Weighted Anderson clusters for a spin-½ Heisenberg branched chain with four sites and three pendant spins per cell

Each cell n ∈ ℤ has spins aₙ, bₙ, cₙ and dₙ of length ½ (ħ = 1), and

H = Σₙ [−aₙ·bₙ − bₙ·cₙ − bₙ·dₙ + bₙ·bₙ₊₁].

Bound the ground-state energy per cell, e, by sharing each coupling among its copies in a finite cluster, equally and then optimally.

Gaps and percentage ranges come from the printed, rounded bounds, and the ranges are rounded outwards (lower ends down, upper ends up).

If the translates of K add up to H, then e is at least K's lowest level. All bounds are verified and rounded outwards. On the consecutive sites b₁, c₁, d₁, a₂, b₂ (written b₁…b₂), equal shares give

K = −a₂·b₂ − b₁·c₁ − b₁·d₁ + b₁·b₂.

The sectors of K begin at −1.2523 for total spin ½ (5 multiplets), −1.107 for 3/2 (4) and −0.5 for 5/2 (1). The lowest is a root of 8λ³ − 12λ² − 14λ + 17. So e ≥ −1.253.

On a₁…b₃, equal shares give

K = −(1/3) (a₁·b₁ + a₂·b₂ + a₃·b₃) − (1/2) (b₁·c₁ + b₂·c₂ + b₁·d₁ + b₂·d₂) + (1/2) (b₁·b₂ + b₂·b₃).

The lowest sectors of K begin at −1.069 for total spin 0 (42 multiplets), −1.140 for 1 (90), −1.099 for 2 (75) and −1.029 for 3 (35). So e ≥ −1.140.

The lowest multiplet has ⟨a₁·b₁⟩ = 0.239, ⟨a₂·b₂⟩ = 0.233 and ⟨a₃·b₃⟩ = 0.233; ⟨b₁·c₁⟩ = 0.242 and ⟨b₂·c₂⟩ = 0.236; ⟨b₁·d₁⟩ = 0.242 and ⟨b₂·d₂⟩ = 0.236; ⟨b₁·b₂⟩ = −0.39 and ⟨b₂·b₃⟩ = −0.46. To first order, moving part of a positive coupling to a copy with a higher mean, or of a negative coupling to a copy with a lower mean, raises the level. Optimizing and rounding gives

K = −0.3 a₁·b₁ − 0.4 a₂·b₂ − 0.3 a₃·b₃ − 0.4 b₁·c₁ − 0.6 b₂·c₂ − 0.4 b₁·d₁ − 0.6 b₂·d₂ + 0.55 b₁·b₂ + 0.45 b₂·b₃.

The lowest sectors of K begin at −1.074 for total spin 0, −1.1373 for 1, −1.093 for 2 and −1.017 for 3. So e ≥ −1.138.

Matrix-product states of bond dimension χ give e ≤ −1.063 (χ = 2), −1.075 (χ = 4), −1.081 (χ = 8) and −1.083 (χ = 16 to 48). For 14 of the 30 clusters tried, picked by their results, the table has the lower bound with equal shares, that level's total spin, and the bound with optimized shares. A gap is the distance to −1.083 as a fraction of |e| ≈ 1.083.

cluster | spins | states | equal shares | total spin | gap | optimized | gap | time
b₁…b₂ | 5 | 32 | −1.253 | ½ | 16% | −1.253 | 16% | 0.01 s
a₁…b₂ | 6 | 64 | −1.228 | 1 | 13% | −1.225 | 13% | 0.02 s
a₁…c₂ | 7 | 128 | −1.228 | ½ | 13% | −1.225 | 13% | 0.04 s
a₁…d₂ | 8 | 256 | −1.225 | 0 | 13% | −1.225 | 13% | 0.01 s
b₁…b₃ | 9 | 512 | −1.146 | ½ | 5.8% | −1.146 | 5.8% | 0.04 s
a₁…b₃ | 10 | 1024 | −1.140 | 1 | 5.3% | −1.138 | 5.1% | 0.09 s
b₁…c₃ | 10 | 1024 | −1.138 | 1 | 5.1% | −1.137 | 5.0% | 0.06 s
a₁…c₃ | 11 | 2048 | −1.133 | 3/2 | 4.6% | −1.131 | 4.4% | 0.2 s
b₁…d₃ | 11 | 2048 | −1.133 | 3/2 | 4.6% | −1.131 | 4.4% | 0.2 s
c₁…a₄ | 11 | 2048 | −1.225 | degenerate | 13% | −1.225 | 13% | 0.02 s
d₁…b₄ | 11 | 2048 | −1.140 | degenerate | 5.3% | −1.138 | 5.1% | 0.2 s
a₁…d₃ | 12 | 4096 | −1.128 | 2 | 4.2% | −1.127 | 4.1% | 0.7 s
b₁…b₄ | 13 | 8192 | −1.128 | ½ | 4.2% | −1.117 | 3.1% | 0.8 s
a₁…b₄ | 14 | 16384 | −1.123 | 1 | 3.7% | −1.113 | 2.8% | 2 s

So −1.113 ≤ e ≤ −1.083. The lower bound comes from the row a₁…b₄, whose shares are listed below. The cluster c₁…a₄, which cuts b₁·c₁, b₁·d₁, b₁·b₂ on the left and a₄·b₄, b₃·b₄ on the right, leaves an optimized gap of 0.142, which is 3.0 times the 0.048 of a₁…c₃, which cuts b₀·b₁ on the left and b₃·d₃, b₃·b₄ on the right. On a₁…b₃ optimizing gains 0.002. With the rest kept equal, reweighting aₙ·bₙ, bₙ·cₙ and bₙ·dₙ alone recovers 59% of the unrounded gain; bₙ·bₙ₊₁ alone, 86% (separate gains need not add up).

On a₁…b₄, the rounded shares below, listed from left to right, prove e ≥ −1.113. At the optimum, some state of the lowest level gives all copies of a term one mean. The means are uncertified.

term | copies' means at equal shares | new shares | common mean at the optimum | trial state
aₙ·bₙ | 0.24, 0.24, 0.23, 0.24 | −0.17, −0.45, −0.3, −0.08 | 0.239 | 0.241
bₙ·cₙ | 0.24, 0.24, 0.23 | −0.18, −0.49, −0.33 | 0.239 | 0.241
bₙ·dₙ | 0.24, 0.24, 0.23 | −0.18, −0.49, −0.33 | 0.239 | 0.241
bₙ·bₙ₊₁ | −0.42, −0.33, −0.47 | 0.33, 0.47, 0.2 | −0.395 | −0.361

The classical energy is −1, so fluctuations deepen it by 8.3 to 11.3%. Linear spin-wave theory gives −1.0749, above [−1.113, −1.083].

With coupling J on bₙ·bₙ₊₁, the cluster a₁…b₃ has these rounded best shares. The upper bounds use χ ≤ 16.

J | equal-share bound | shares of aₙ·bₙ | bₙ·cₙ | bₙ·dₙ | bₙ·bₙ₊₁ | e ≥ | e ≤
0.25 | −0.839 | −0.35, −0.35, −0.3 | −0.45, −0.55 | −0.45, −0.55 | 0.15, 0.1 | −0.838 | −0.827
0.5 | −0.935 | −0.3, −0.4, −0.3 | −0.4, −0.6 | −0.4, −0.6 | 0.3, 0.2 | −0.933 | −0.908
1.5 | −1.359 | −0.3, −0.4, −0.3 | −0.3, −0.7 | −0.3, −0.7 | 0.8, 0.7 | −1.356 | −1.268
2 | −1.587 | −0.25, −0.5, −0.25 | −0.3, −0.7 | −0.3, −0.7 | 1.05, 0.95 | −1.582 | −1.460